Is Seidl's plan optimal for four electrons with a softened Coulomb repulsion?

On a continuous line, the unit cells from x = 0 to 11 have constant densities ρ = A 0.5, B 0.6, C 0.25, D 0.45, E 0.25, F 0.45, G 0.45, H 0.15, J 0.35, K 0.35, L 0.2. Pairs at distance d repel with w = 1/√(d² + 2.25). V is the least mean repulsion of any plan, a joint distribution of the 4 positions with density ρ.

Bounds on V are rounded outwards (lower ones down, upper ones up), and percentages come from the printed numbers. Numbers after “at least” are rounded down, and those after “within” up, as is the constant κ.

With ∫xρ = 19.4 and ∫x²ρ ≈ 133.93, the mean d² of a pair is at most (2/3)(133.93 − 376.36/4) ≈ 26.6, which would need a fixed centre of mass. As w is falling and convex in d², V ≥ 1.117.

The running totals of ρ are 0.5, 1.1, 1.35, 1.8, 2.05, 2.5, 2.95, 3.1, 3.45, 3.8, 4. Seidl's plan puts particles where they reach t, t + 1, t + 2 and t + 3, for t uniform in (0, 1), moving linearly through
t | positions | repulsion, at the unrounded positions
0 | 0, 1.83, 4.8, 7.33 | 1.570
0.05 | 0.1, 1.92, 5, 7.67 | 1.536
0.1 | 0.2, 2, 5.11, 8 | 1.506
0.35 | 0.7, 3, 5.67, 8.71 | 1.470
0.45 | 0.9, 3.22, 5.89, 9 | 1.459
0.5 | 1, 3.33, 6, 9.14 | 1.454
0.8 | 1.5, 4, 6.67, 10 | 1.407
0.95 | 1.75, 4.6, 7, 10.75 | 1.362
1 | 1.83, 4.8, 7.33, 11 | 1.333
Integrating over t gives V ≤ 1.44826. The plan would be optimal if w were convex in d, but w is concave below d ≈ 1.06. The tangent at d = 1.91 stays under w down to 0, and using it on that stretch makes w convex and gives V ≥ 1.44822. The two differ because neighbours come within 1.80.

A plan on cell centres becomes a continuous one, with the same distances, when all particles slide together across their cells. This one gives V ≤ 1.474:
probability | cells | d | repulsion, rounded
0.05 | ABEH | 1, 4, 7, 3, 6, 3 | 0.5547 + 0.2341 + 0.1397 + 0.2981 + 0.1617 + 0.2981 = 1.6864
0.05 | ABFH | 1, 5, 7, 4, 6, 2 | 0.5547 + 0.1916 + 0.1397 + 0.2341 + 0.1617 + 0.4000 = 1.6818
0.25 | ACFJ | 2, 5, 8, 3, 6, 3 | 0.4000 + 0.1916 + 0.1229 + 0.2981 + 0.1617 + 0.2981 = 1.4724
0.1 | ADFJ | 3, 5, 8, 2, 5, 3 | 0.2981 + 0.1916 + 0.1229 + 0.4000 + 0.1916 + 0.2981 = 1.5023
0.05 | ADFK | 3, 5, 9, 2, 6, 4 | 0.2981 + 0.1916 + 0.1096 + 0.4000 + 0.1617 + 0.2341 = 1.3951
0.3 | BDGK | 2, 5, 8, 3, 6, 3 | 0.4000 + 0.1916 + 0.1229 + 0.2981 + 0.1617 + 0.2981 = 1.4724
0.15 | BEGL | 3, 5, 9, 2, 6, 4 | 0.2981 + 0.1916 + 0.1096 + 0.4000 + 0.1617 + 0.2341 = 1.3951
0.05 | BEHL | 3, 6, 9, 3, 6, 3 | 0.2981 + 0.1617 + 0.1096 + 0.2981 + 0.1617 + 0.2981 = 1.3273

For a lower bound, take any plan and round each coordinate up or down at random, independently and without bias, to a mesh of spacing h. That adds a variance of h²/6 on average, so if w″ ≤ κ the repulsion rises by at most κh²/6 for each pair, or κh² in all. Here w″ peaks at d² = 3.375, and κ = 0.06 suffices. Whatever the plan, each cell's weight goes equally to its ends, giving node occupations m. So for any potential u on the nodes, the rounded plan costs at least the mesh bound, Σmu + min(repulsion − Σu), minimized over all their configurations. For h = 1, with an optimal u rounded:
x = 0, 1, 2, 3, 4, 5, 6, 7, 8, 9, 10, 11: m = 0.25, 0.55, 0.425, 0.35, 0.35, 0.35, 0.45, 0.3, 0.25, 0.35, 0.275, 0.1; u = 0.226, 0.387, 0.532, 0.562, 0.592, 0.614, 0.571, 0.504, 0.355, 0.207, 0.099, 0
Rounded down, Σmu is 1.7108 and the minimum is −0.2551, with particles at 0, 2, 5 and 7.

Finer meshes, with upper bounds from sliding plans across cells of side h (the best of which stands for V in gap/V), give
h | nodes | mesh bound | κh², rounded up | V ≥ | V ≤ | gap/V | time
1 | 12 | 1.455 | 0.060 | 1.395 | 1.474 | 5.5% | 0.01 s
1/2 | 23 | 1.4492 | 0.0150 | 1.4342 | 1.4557 | 1.5% | 0.03 s
1/4 | 45 | 1.4486 | 0.0038 | 1.4448 | 1.4501 | 0.37% | 0.2 s
1/8 | 89 | 1.44834 | 0.00094 | 1.44740 | 1.44873 | 0.092% | 2 s

The best of these bounds are 1.44822 ≤ V ≤ 1.44826, so Seidl's plan is within 0.0028%, but not proved optimal. Changing the range in w = 1/√(d² + s), and taking the better of the mesh h = 1/8 and the bounds from Seidl's plan:
s | V ≥ | V ≤ | Seidl's plan | which is
0.25 | 1.5934 | 1.5935 | 1.5935 | optimal, as the tangent at d = 0.64 leaves w unchanged at all its distances
1 | 1.5323 | 1.5324 | 1.5324 | optimal, as the tangent at d = 1.28 leaves w unchanged at all its distances
6.25 | 1.2629711 | 1.2633414 | 1.2634367 | too high by at least 0.0075%
20.25 | 0.95461 | 0.95472 | 0.95900 | too high by at least 0.44%